A triangle in the magnetic field B = 3

The vertices are (0, 0), (7, 0) and (3, 2). Bound the lowest eigenvalue λ₁ of the continuum (−i∇ − A)², with curl A = B and hard walls.

Bounds, including that on |A|, are rounded outwards (lower ones down, upper ones up). Percentages come from the printed bounds.

The flux is 3×7/2π = 3.34 quanta. Take A = B(−0.9y + 0.9, 0.1x − 0.4).

corner | A/B | squared
(0, 0) | (0.9, −0.4) | 0.97
(7, 0) | (0.9, 0.3) | 0.9
(3, 2) | (−0.9, −0.1) | 0.82

So |A| ≤ 0.985B, and by the triangle inequality no √λₙ moves faster than 0.985 per unit of B. If the bound so carried for level n exceeds Ritz value n − 1, Lehmann–Goerisch restores tight lower bounds below n. Each step thus spends at least one level. At B = 0, where Lehmann–Goerisch starts the chain from Liu's bound on a higher level, 4.4691 ≤ λ₁ ≤ 4.4692. Each row carries one bound to the next field, checks it against the Ritz value below it, and encloses λ₁ there.

at the old B | new B | carried bound | Ritz | λ₁
λ₂₂ ≥ 53.11 | 0.02 | (√53.11 − 0.0197)² ≥ 52.82 | λ₂₁ ≤ 51.64 | 4.469 to 4.470
λ₂₁ ≥ 50.10 | 0.04 | (√50.10 − 0.0197)² ≥ 49.82 | λ₂₀ ≤ 49.22 | 4.469 to 4.470
λ₁₉ ≥ 45.85 | 0.06 | (√45.85 − 0.0197)² ≥ 45.58 | λ₁₈ ≤ 45.09 | 4.469 to 4.470
λ₁₈ ≥ 44.02 | 0.08 | (√44.02 − 0.0197)² ≥ 43.75 | λ₁₇ ≤ 42.92 | 4.469 to 4.470
λ₁₇ ≥ 42.11 | 0.14 | (√42.11 − 0.0591)² ≥ 41.34 | λ₁₆ ≤ 40.60 | 4.470 to 4.471
λ₁₆ ≥ 40.26 | 0.18 | (√40.26 − 0.0394)² ≥ 39.76 | λ₁₅ ≤ 38.87 | 4.471 to 4.472
λ₁₅ ≥ 38.49 | 0.28 | (√38.49 − 0.0985)² ≥ 37.27 | λ₁₄ ≤ 36.49 | 4.474 to 4.475
λ₁₄ ≥ 36.13 | 0.48 | (√36.13 − 0.197)² ≥ 33.80 | λ₁₃ ≤ 33.25 | 4.485 to 4.486
λ₁₃ ≥ 33.04 | 0.58 | (√33.04 − 0.0985)² ≥ 31.91 | λ₁₂ ≤ 31.47 | 4.492 to 4.493
λ₁₂ ≥ 31.25 | 0.64 | (√31.25 − 0.0591)² ≥ 30.59 | λ₁₁ ≤ 30.34 | 4.498 to 4.499
λ₁₁ ≥ 30.10 | 0.88 | (√30.10 − 0.2364)² ≥ 27.56 | λ₁₀ ≤ 27.25 | 4.523 to 4.524
λ₁₀ ≥ 27.09 | 1.02 | (√27.09 − 0.1379)² ≥ 25.67 | λ₉ ≤ 25.36 | 4.542 to 4.543
λ₉ ≥ 25.25 | 1.28 | (√25.25 − 0.2561)² ≥ 22.74 | λ₈ ≤ 22.49 | 4.584 to 4.585
λ₈ ≥ 22.43 | 1.42 | (√22.43 − 0.1379)² ≥ 21.14 | λ₇ ≤ 20.95 | 4.610 to 4.611
λ₇ ≥ 20.89 | 1.78 | (√20.89 − 0.3546)² ≥ 17.77 | λ₆ ≤ 17.58 | 4.691 to 4.692
λ₆ ≥ 17.55 | 2 | (√17.55 − 0.2167)² ≥ 15.78 | λ₅ ≤ 15.72 | 4.748 to 4.749
λ₅ ≥ 15.66 | 2.26 | (√15.66 − 0.2561)² ≥ 13.69 | λ₄ ≤ 13.52 | 4.825 to 4.826
λ₄ ≥ 13.50 | 2.7 | (√13.50 − 0.4334)² ≥ 10.50 | λ₃ ≤ 10.37 | 4.974 to 4.975
λ₃ ≥ 10.36 | 3 | (√10.36 − 0.2955)² ≥ 8.545 | λ₂ ≤ 7.644 | 5.09084 to 5.09090

After 19 steps with 551 quintic functions (6.6 s), 5.09084 ≤ λ₁ ≤ 5.09090, a width of 0.0096% of the magnetic shift, which is about 5.09090 − 4.4691 = 0.6218. Also 7.643 ≤ λ₂ ≤ 7.644. The Landau bound λ₁ ≥ B reaches 59% of λ₁, and the diamagnetic bound, which is the field-free 4.4691, reaches 88%. Uncertified, the field-free state has the position covariance C ≈ [0.308, −0.0048; −0.0048, 0.100], so its shift B² det C/tr C ≈ 0.679 in the best linear gauge is 1.09 times the true one.